Rydberg blockade on a king's graph with vacancies (51 atoms), at detuning Δ = 0

51 atoms sit on a square grid of spacing 1 (dots are empty):
  1  2  3  4  5  6  7  .
  8  9 10 11 12 13  .  .
  . 14 15 16  .  . 17 18
  . 19  . 20 21 22 23 24
 25  . 26 27 28 29 30  .
 31 32 33  . 34 35 36 37
 38 39 40 41 42 43 44 45
 46 47 48 49  .  . 50 51
A radius of 1.6 blockades 138 pairs. No such pair may be doubly excited. In units of half the Rabi frequency, H = −Σ σˣᵢ − Δk on the allowed configurations, where k counts excited atoms and Δ = 0. Bound the lowest energy E₀.

Bounds, including those on Hψ/ψ, ⟨k⟩ and the cliques' levels, are rounded outwards (lower ones down, upper ones up). Widths come from the printed bounds.

Keeping the blockade only inside the cliques {1,2,8,9}, {3,4,10,11}, {5,6,12,13}, {7}, {14,19}, {15,16,20}, {17,18,23,24}, {21,22,28,29}, {25,31,32}, {26,27,33}, {30,36,37}, {34,35,42,43}, {38,39,46,47}, {40,41,48,49}, {44,45,50,51} enlarges the space, which can only lower the energy. Each clique is then a superatom whose drive grows as √size, with lowest level −√4 = −2, −√3 > −1.733, −√2 > −1.415 and −√1 = −1, so E₀ ≥ −9×2 − 4×1.733 − 1.415 − 1 = −27.347. Keeping it inside the larger parts {1…25} and {26…51}, with 14,574 and 12,580 states, certified diagonalization gives E₀ ≥ −11.983 − 11.751 = −23.734.

Off-diagonal elements are ≤ 0, so E₀ ≥ min Hψ/ψ for any ψ > 0 (Barta). The N(k) configurations with k excitations leave at most F(k) atoms free to be excited. Take ψ = 0.55ᵏ. Then Hψ/ψ (last column) is lowest for an excited set that leaves the most free:
k | N | F | −k/0.55 − 0.55F ≥
0 | 1 | 51 | −28.05
1 | 51 | 48 | −28.22
2 | 1137 | 44 | −27.84
3 | 14,623 | 41 | −28.01
4 | 120,647 | 38 | −28.18
5 | 672,205 | 35 | −28.35
6 | 2,594,878 | 32 | −28.51
7 | 7,012,670 | 29 | −28.68
8 | 13,262,284 | 26 | −28.85
9 | 17,382,838 | 22 | −28.47
10 | 15,489,157 | 19 | −28.64
11 | 9,093,432 | 15 | −28.25
12 | 3,346,392 | 12 | −28.42
13 | 709,716 | 8 | −28.04
14 | 74,021 | 4 | −27.66
15 | 2633 | 0 | −27.28
So this ψ gives E₀ ≥ −28.85. From above, ψ = 0.5ᵏ weights the rows by N×0.25ᵏ, mostly k = 2 (2.5%), k = 3 (8.2%), k = 4 (16.9%), k = 5 (23.5%), k = 6 (22.7%), k = 7 (15.4%), k = 8 (7.3%) and k = 9 (2.4%). The unrounded weights give ⟨k⟩ ≥ 5.449, so E₀ ≤ −(2/0.5)⟨k⟩ ≤ −21.79.

Now let ψ be any function of k. Barta gives E₀ ≥ −28.57 if every ratio r(k) = ψ(k+1)/ψ(k) has F(k)r(k) ≤ 28.57 − k/r(k−1). Rounding each down:
  r(0) = 28.57/51 → 0.5601
  r(1) = (28.57 − 1/0.5601)/48 → 0.558
  r(2) = (28.57 − 2/0.558)/44 → 0.5678
  r(3) = (28.57 − 3/0.5678)/41 → 0.5679
  then 0.5664, 0.564, 0.5603, 0.5543, 0.5437, 0.5462, 0.54, 0.5466, 0.5513, 0.6236, 1.5299
and finally 28.57 − 15/1.5299 ≈ 19 ≥ 0. This is a tridiagonal eigenproblem with squared off-diagonals (k+1)F(k) = 51, 96, 132, 164, 190, 210, 224, 232, 234, 220, 209, 180, 156, 112, 60. Rayleigh's upper bound replaces F(k) by its mean (k+1)N(k+1)/N(k), giving 51, 89.2, 116, 132, 139, 139, 132, 121, 106, 89.1, 71.0, 53.0, 35.8, 20.4, 8.00.

Barta's and Rayleigh's bounds, each optimized separately, with parameters counted after symmetry and widths relative to the 21.83 that driving provably gains:
  ψ(k), from the two tridiagonal eigenvalues (15 parameters): [−28.57, −21.83], 31%
The larger parts do better from below, and narrow that to [−23.734, −21.83], 8.7%.

Elsewhere ψ(k) gives [−10.85, −9.84] at Δ = −4, [−47.86, −36.79] at Δ = 2 and [−302.98, −300.40] at Δ = 20. For large Δ the ends approach −15Δ − 60/Δ and −15Δ − 8.00/Δ.